Casimir inequalities for a spin-(3/2, 3/2, ½, ½) Heisenberg strip with four sites, one square and four heptagons per cell

Each cell n ∈ ℤ has spins aₙ, bₙ, cₙ and dₙ of lengths 3/2, 3/2, ½ and ½ (ħ = 1), and

H = Σₙ [−2 (aₙ·dₙ + cₙ·bₙ₊₁ + aₙ·aₙ₊₁ + bₙ·bₙ₊₁ + bₙ·aₙ₊₁) + 3 dₙ·cₙ₊₁].

Bound the ground-state energy per cell, e, in exact rationals by adding angular momenta.

Bounds and percentage ranges are rounded outwards (lower ends down, upper ends up), but a fraction's decimal after ≈ is rounded to the nearest. The gap and percentages come from the printed bounds.

Averaged over n, let x = ⟨aₙ·dₙ + cₙ·bₙ₊₁⟩/2, y = ⟨aₙ·aₙ₊₁ + bₙ·bₙ₊₁⟩/2, z = ⟨bₙ·aₙ₊₁⟩ and u = ⟨dₙ·cₙ₊₁⟩, so that e = −4x − 4y − 2z + 3u. A block here is two groups of spins, with one coupling inside each and one between them. The pairs in a group of total length A add up to [A(A + 1) − Σs(s + 1)]/2, and groups of lengths A ≥ B have a scalar product in [−B(A + 1), AB]. A block's lowest level, averaged over its images under the lattice's symmetries, is a linear inequality on the means, and a linear program combines these.

Single bonds give x ≤ 3/4, y ≤ 9/4, z ≤ 9/4 and u ≥ −3/4, so e ≥ −3 − 9 − 9/2 − 9/4 = −75/4 = −18.75. Such blocks of three, four, five or six gain nothing in x, y, z and u alone.

Bring in the uncoupled p = ⟨bₙ·cₙ + dₙ·aₙ₊₁⟩/2, q = ⟨bₙ·dₙ + cₙ·aₙ₊₁⟩/2 and r = ⟨bₙ·cₙ₊₁ + dₙ·aₙ₊₂⟩/2, which must cancel in the end:
- With d₁ + a₂ of length 1 or 2, −4 a₁·(d₁ + a₂) + 3 d₁·a₂ is at least −6 − 15/4 = −39/4 or −12 + 9/4 = −39/4, so −4x − 4y + 3p ≥ −39/4.
- With b₁ + c₂ of length 1 or 2, −4 b₂·(b₁ + c₂) + 3 b₁·c₂ is at least −6 − 15/4 = −39/4 or −12 + 9/4 = −39/4, so −4y − 4p + 3r ≥ −39/4.
- With c₁ + a₂ of length 1 or 2, −4 b₁·(c₁ + a₂) + 3 c₁·a₂ is at least −6 − 15/4 = −39/4 or −12 + 9/4 = −39/4, so −4z − 4p + 3q ≥ −39/4.
- With d₁ + c₂ of length 0 or 1, −2 b₁·(d₁ + c₂) + 3 d₁·c₂ is at least 0 − 9/4 = −9/4 or −3 + 3/4 = −9/4, so 3u − 2q − 2r ≥ −9/4.
Then e = −(12/11)x + (8/11)(−4x − 4y + 3p) + (3/11)(−4y − 4p + 3r) − (10/11)z + (3/11)(−4z − 4p + 3q) + (39/22)u + (9/22)(3u − 2q − 2r) ≥ −9/11 − 78/11 − 117/44 − 45/22 − 117/44 − 117/88 − 81/88 = −771/44 ≈ −17.5227. An optimal point is x = 3/4, y = 171/88, z = 9/4, u = −3/4, p = 15/44, q = 9/44, r = −9/44.

Bring in the uncoupled t = ⟨cₙ·cₙ₊₁ + dₙ·dₙ₊₁⟩/2, which must cancel in the end:
- With b₁ + c₁ + c₂ of length ½, 3/2 or 5/2, −5 b₂·(b₁ + c₁ + c₂) + 3 (b₁·c₁ + b₁·c₂ + c₁·c₂) is at least −15/4 − 27/4 = −21/2, −45/4 − 9/4 = −27/2 or −75/4 + 21/4 = −27/2, so −5x − 5y − 2p + 3r + 3t ≥ −27/2.
- c₁·c₂ ≤ ½×½, so t ≤ 1/4.
Then e = (8/13)(−4x − 4y + 3p) + (4/13)(−5x − 5y − 2p + 3r + 3t) − (10/13)z + (4/13)(−4z − 4p + 3q) + (21/13)u + (6/13)(3u − 2q − 2r) − (12/13)t ≥ −6 − 54/13 − 45/26 − 3 − 63/52 − 27/26 − 3/13 = −903/52 ≈ −17.3654. An optimal point is x = 63/104, y = 213/104, z = 9/4, u = −3/4, p = 15/52, q = 7/52, r = −7/52, t = 1/4.

All two-group blocks of up to six among nine consecutive spins (ordered a₁, b₁, c₁, d₁, a₂, …), with 20 unknowns, give e ≥ −17.2277 from 12 inequalities, a separate certificate that is not printed. The uncoupled p, q, r and t were picked with hindsight, by trying subsets of the means in this program's certificate.

From above, take products of blocks in which two groups at full length are coupled to their least total spin. The projection theorem gives the moments, and a bond between blocks has their product. Periods of 1 and 2 cells were searched.
- Single spins, repeated every cell: point a₁, b₁, c₁, d₁ up. Then x = 3/4, y = 9/4, z = 9/4 and u = 1/4, so e ≤ −63/4 = −15.75.
- Pairs: nothing lower was found.
- Up to five spins: nothing lower was found.

Numerically, locally translation-invariant density matrices on 8 spins certify e ≥ −16.685 (2 s for the best cluster tried), and a matrix-product state of bond dimension 32 certifies e ≤ −16.294 (2 s). The gap between the rational bounds −17.2277 (from all two-group blocks) and −63/4 is 1.48, about 9.1% of |e| ≈ 16.294. By the numerical bounds, the rational lower bound's own error is 36 to 64% of that gap.

The matrix-product state has x = 0.3910, y = 2.1905, z = 2.2204, u = −0.5092, p = 0.2696, q = 0.2058, r = 0.1382 and t = 0.1097 (uncertified). Its excess over −903/52, which includes its own error, is the sum of each inequality's slack times its multiplier:

inequality | slack | multiplier | product
−4x − 4y + 3p ≥ −39/4 | 0.2328 | 8/13 | 0.1433
−5x − 5y − 2p + 3r + 3t ≥ −27/2 | 0.7970 | 4/13 | 0.2452
z ≤ 9/4 | 0.0296 | 10/13 | 0.0228
−4z − 4p + 3q ≥ −39/4 | 0.4074 | 4/13 | 0.1254
u ≥ −3/4 | 0.2408 | 21/13 | 0.3890
3u − 2q − 2r ≥ −9/4 | 0.0344 | 6/13 | 0.0159
t ≤ 1/4 | 0.1403 | 12/13 | 0.1295

These products, from the rounded means, add up to 1.0711.